A wire network of six cells at flux 1/12 per square

· · 1 · ·
2 3 4 4 ·
2 3 5 6 6
· 3 5 · ·

Equal digits mark the unit squares of one cell, and thin wires follow the cells' outlines. With f = 1/12 flux quanta per square, bound the lowest eigenvalue λ of (−i d/ds − a)², where a is the vector potential along a wire and junctions are Kirchhoff. In a superconductor, λ sets the Little–Parks shift of Tc.

Bounds are rounded outwards (lower ones down, upper ones up). Percentages come from the printed bounds.

From the picture's lower left corner, the junctions are at A(1, 3), B(2, 3), C(3, 3), D(2, 2), E(3, 2), F(4, 2), G(1, 1), H(3, 1), I(2, 0). A ring of length P whose flux is δ from an integer costs at least (2πδ/P)². Share out each wire's kinetic energy among rings:

cells enclosed | wires | P | flux | level | share | share×level ≥
1 | BC BC′ | 4 | 1/12 | π²/576 | 1/2 | 0.0085
2 | AG AG′ | 6 | 1/6 | π²/324 | 1/2 | 0.0152
6 | EF EH FH | 6 | 1/6 | π²/324 | 1/2 | 0.0152
1, 3, 4 | AB AG BC′ CF DE DI EF GI | 14 | 1/2 | π²/196 | 1/2 | 0.0251
2, 3, 5 | AB AG′ BD DE EH GI HI | 12 | 7/12 | 25π²/5184 | 1/2 | 0.0237
4, 5, 6 | BC BD CF DI FH HI | 12 | 1/2 | π²/144 | 1/2 | 0.0342

No wire's shares may exceed 1 in all, and each wire collects share×level from every ring through it. The phase θ is for later.

wire | cells beside it | ℓ | θ = 2πf∫x dy | share used | cost per probability
AB | 3 | 1 | 0 | 1 | 0.0251 + 0.0237 = 0.0488
AG | 2, 3 | 2 | −π/3 | 1 | 0.0152 + 0.0251 = 0.0403
AG′ | 2 | 4 | 0 | 1 | 0.0152 + 0.0237 = 0.0389
BC | 1, 4 | 1 | 0 | 1 | 0.0085 + 0.0342 = 0.0427
BC′ | 1 | 3 | −π/6 | 1 | 0.0085 + 0.0251 = 0.0336
BD | 3, 4 | 1 | −π/3 | 1 | 0.0237 + 0.0342 = 0.0579
CF | 4 | 2 | −2π/3 | 1 | 0.0251 + 0.0342 = 0.0593
DE | 4, 5 | 1 | 0 | 1 | 0.0251 + 0.0237 = 0.0488
DI | 3, 5 | 2 | −2π/3 | 1 | 0.0251 + 0.0342 = 0.0593
EF | 4, 6 | 1 | 0 | 1 | 0.0152 + 0.0251 = 0.0403
EH | 5, 6 | 1 | −π/2 | 1 | 0.0152 + 0.0237 = 0.0389
FH | 6 | 4 | −5π/6 | 1 | 0.0152 + 0.0342 = 0.0494
GI | 3 | 2 | −π/6 | 1 | 0.0251 + 0.0237 = 0.0488
HI | 5 | 2 | −π/2 | 1 | 0.0237 + 0.0342 = 0.0579

The cheapest wire bounds the whole, so λ ≥ 0.0336, set by BC′. From above, London's trial state has constant modulus. If its phase winds (0, 0, 0, 0, 0, 0) times around the cells, its loop currents 2πj obey Kirchhoff's equations, with lengths as resistances and winding − flux as the source:

4j₁ − j₄ = −1/12
6j₂ − 2j₃ = −1/6
−2j₂ + 8j₃ − j₄ − 2j₅ = −1/4
−j₁ − j₃ + 6j₄ − j₅ − j₆ = −1/6
−2j₃ − j₄ + 6j₅ − j₆ = −1/6
−j₄ − j₅ + 6j₆ = −1/6

Thus j ≈ (−0.037280, −0.051060, −0.069848, −0.065786, −0.070438, −0.050482), and Σj×(right side) ≈ 0.060196. Times 4π², over the total length 27, this gives λ ≤ 0.08802. The windings (0, 0, 1, 0, 0, 0) give the next-lowest value, 0.1166.

Solving on each wire gives an exact count. The levels below k² number Σ⌊kℓ/π⌋ plus the negative pivots of the Hermitian matrix with diagonal Σ cot kℓ and off-diagonals −Σexp(iθ)/sin kℓ.

Here every kℓ is below π, so only the pivots count.

k | pivots, A to I | count
0.2835 | 5.47, 8.84, 3.30, 5.86, 8.12, 2.37, 1.07, 0.383, 0.0096 | 0
0.2836 | 5.47, 8.83, 3.30, 5.86, 8.11, 2.37, 1.07, 0.375, −0.016 | 1

The count gives 0.080372 ≤ λ ≤ 0.080429. The rings reach 42% of that upper bound, and London's exceeds it by 9.4%.

The three methods at this and other fields:

flux f | rings' bound, best shares | λ | London's bound | windings
1/16 | 0.0260 | 0.0481 to 0.0482 | 0.0496 | (0, 0, 0, 0, 0, 0)
1/12 | 0.0362 | 0.080372 to 0.080429 | 0.0881 | (0, 0, 0, 0, 0, 0)
1/8 | 0.0508 | 0.108 to 0.109 | 0.125 | (0, 0, 1, 0, 0, 0)
3/16 | 0.0700 | 0.152 to 0.153 | 0.198 | (0, 0, 1, 1, 0, 0)
1/4 | 0.0456 | 0.196 to 0.197 | 0.242 | (0, 0, 1, 1, 0, 1)
3/8 | 0.0356 | 0.101 to 0.102 | 0.125 | (0, 1, 1, 1, 1, 1)
1/2 | 0.0393 | 0.0698 to 0.0699 | 0.147 | (0, 1, 2, 1, 1, 1)